Weighted clusters for the spin-1/2 XXZ model on the rhombus-decorated square lattice, Δ = 0.5

Spins 1/2 sit on the infinite square lattice with every bond replaced by two paths of two bonds. Its 2D cell has five sites (A, B1 to B4), and B1(0,1) is B1 shifted by (0,1) cells. Each cell's eight bonds are equivalent, with J = 1: A–B1, A–B1(0,1), A–B2, A–B2(1,0), A–B3, A–B3(−1,0), A–B4, A–B4(0,1).
H = Σ J (SˣᵢSˣⱼ + SʸᵢSʸⱼ + Δ SᶻᵢSᶻⱼ) counts each bond once, with Δ = 0.5 and ħ = 1. Bound the ground-state energy per site, e.

Bounds are rounded outwards (lower ones down, upper ones up). Gaps and percentages come from the printed numbers.

Let t be the mean of ⟨SˣSˣ + SʸSʸ⟩ over the bonds and z that of ⟨SᶻSᶻ⟩ over the bonds. Then e = 1.6 t + 0.8 z. One bond splits by its total Sᶻ, with levels −0.625, 0.375, 0.125. Term by term, e ≥ −(8/5) × 0.625 = −1.0000.

Any state bounds e from above. These repeat a unit along the given cell vectors, perhaps with commuting or disjoint gates on top, so that interval arithmetic can evaluate them on the infinite lattice.
optimized unit | repeated by | e ≤
five unentangled spins | (1,0) (0,1) | −0.4 + 10⁻⁶
five spins with 8 commuting gates exp(−iθSᶻSᶻ), one a bond, in local axes | (1,0) (0,1) | −0.4535
one 15-site cluster | (1,1) (1,−2) | −0.4371
one 15-site cluster joined by three 4-site gates | (1,1) (1,−2) | −0.4547

For Anderson's cluster bound, spread one cell's total couplings, 8 for t and 4 for z, over the matching terms in a cluster, to make an operator W. Averaged over its symmetry copies, ⟨W⟩ = 5e in the ground state, so e ≥ λ/5 for its lowest eigenvalue λ. The weights can be tuned, and other terms added with weights that cancel over equivalent places, since neither changes that average. These are six of 50 clusters tried with tuned weights, each the best trade-off of bound and simplicity in its size range, except V, picked as a weaker contrast:
I, A with four of its eight neighbours: A, B2, B2(1,0), B3, B3(−1,0)
II, A with six of its eight neighbours: A, B1, B2, B2(1,0), B3, B3(−1,0), B4
III, A with its eight neighbours: A, B1, B2, B3, B4, B1(0,1), B2(1,0), B3(−1,0), B4(0,1)
IV, A with its eight neighbours and two further sites: A, B1, B2, B2(1,0), B1(0,1), B3, B3(−1,0), B4, B4(0,1), A(1,0), A(−1,0)
V, an octagon with four of its 20 neighbours: A, B1, A(0,−1), B2(0,−1), A(−1,−1), B1(−1,0), A(−1,0), B2, B4, B3(−1,0), B4(−1,0), B3(−1,−1)
VI, A with its eight neighbours and four further sites: A, B1, B2, B3, B4, B1(0,1), B2(1,0), B3(−1,0), B4(0,1), A(1,0), A(−1,0), A(0,1), A(0,−1)

The table has certified lower bounds on e, with the number of free weights in brackets. The gap is from a row's best bound to the best trial state's energy, relative to that energy's magnitude, 0.4547.
cluster | sites | bonds | equal weights | tuned weights | added pair terms | added four-site terms | gap | seconds
I | 5 | 4 | −0.5425 | none free | none free | none free | 19% | <0.1
II | 7 | 6 | −0.4965 | −0.4965 (2) | −0.4965 (4) | −0.4965 (15) | 9.2% | 0.6
III | 9 | 8 | −0.4730 | none free | none free | none free | 4.0% | 0.5
IV | 11 | 12 | −0.5155 | −0.4706 (4) | −0.4704 (10) | −0.4704 (108) | 3.5% | 5
V | 12 | 16 | −0.5215 | none free | none free | none free | 15% | 0.4
VI | 13 | 16 | −0.5377 | −0.4688 (2) | none free | not run | 3.1% | 1
On VI, tuned weights close 83% of the gap from −0.5377 and added pair terms none. The 11 sites of IV beat the 12 of V by 0.0511.

Number the sites of IV from 1 to 11. Each row's terms share its weight evenly.
for | terms | equal weight | mean in a ground state of that W | tuned weight
t | 1–2, 1–5, 1–8, 1–9 | 8/3 | −0.280 | 3.2
t | 1–3, 1–4, 1–6, 1–7 | 8/3 | −0.241 | 4.3
t | 3–11, 4–10, 6–10, 7–11 | 8/3 | −0.345 | 0.5
z | 1–2, 1–5, 1–8, 1–9 | 4/3 | −0.037 | 2.6
z | 1–3, 1–4, 1–6, 1–7 | 4/3 | −0.036 | 1.5
z | 3–11, 4–10, 6–10, 7–11 | 4/3 | −0.128 | −0.1
Equal weights let t be −0.345 on 3–11 but −0.241 on the equivalent 1–3. Tuning gives these two terms the weights 0.13 and 1.1, and both means become −0.277 in a mixture of the tuned W's lowest states. For total Sᶻ = 1/2, 3/2, 5/2, 7/2, 9/2, W's lowest levels are −2.3530, −2.3084, −2.2103, −2.0398, −1.7603, and no other sector goes below the least of them. With these rounded weights, interval Cholesky factorization proves W ≥ −2.3530, so e ≥ −0.4706.

The best lower bound is the table's entry for VI with tuned weights, whose certificate isn't printed. So −0.4688 ≤ e ≤ −0.4547, which is 0.0547 to 0.0688 below the unentangled state's −0.4. Quantum Monte Carlo on 980 sites at temperature 1/40 gives an uncertified −0.4566 ± 0.0001, 87% of the way from the lower bound to the upper.
uncertified mean | optimum of cluster VI | best trial state | difference × coefficient in e
t | −0.2752 | −0.2640 | 0.0179
z | −0.0356 | −0.0404 | −0.0038
The last column adds up to 0.0141, which is cluster VI's gap.

Retuning cluster IV, without added terms, at other values of Δ gives these bounds, beside its uncertified means:
Δ | e ≥ | t | z
−0.1 | −0.4390 | −0.28 | −0.03
0.1 | −0.4491 | −0.28 | −0.03
0.3 | −0.4597 | −0.28 | −0.03
0.7 | −0.4820 | −0.28 | −0.04
0.9 | −0.4937 | −0.27 | −0.04
1.3 | −0.5966 | −0.10 | −0.21
Used as a trial state at another Δ, the original ground state has energy e + (1.6 z)(Δ − 0.5), which can't be below that row's bound. Since e ≤ −0.4547, Δ = 0.9 gives z ≥ (−0.4937 + 0.4547)/0.64 ≥ −0.061 and Δ = −0.1 gives z ≤ (−0.4390 + 0.4547)/(−0.96) ≤ −0.016.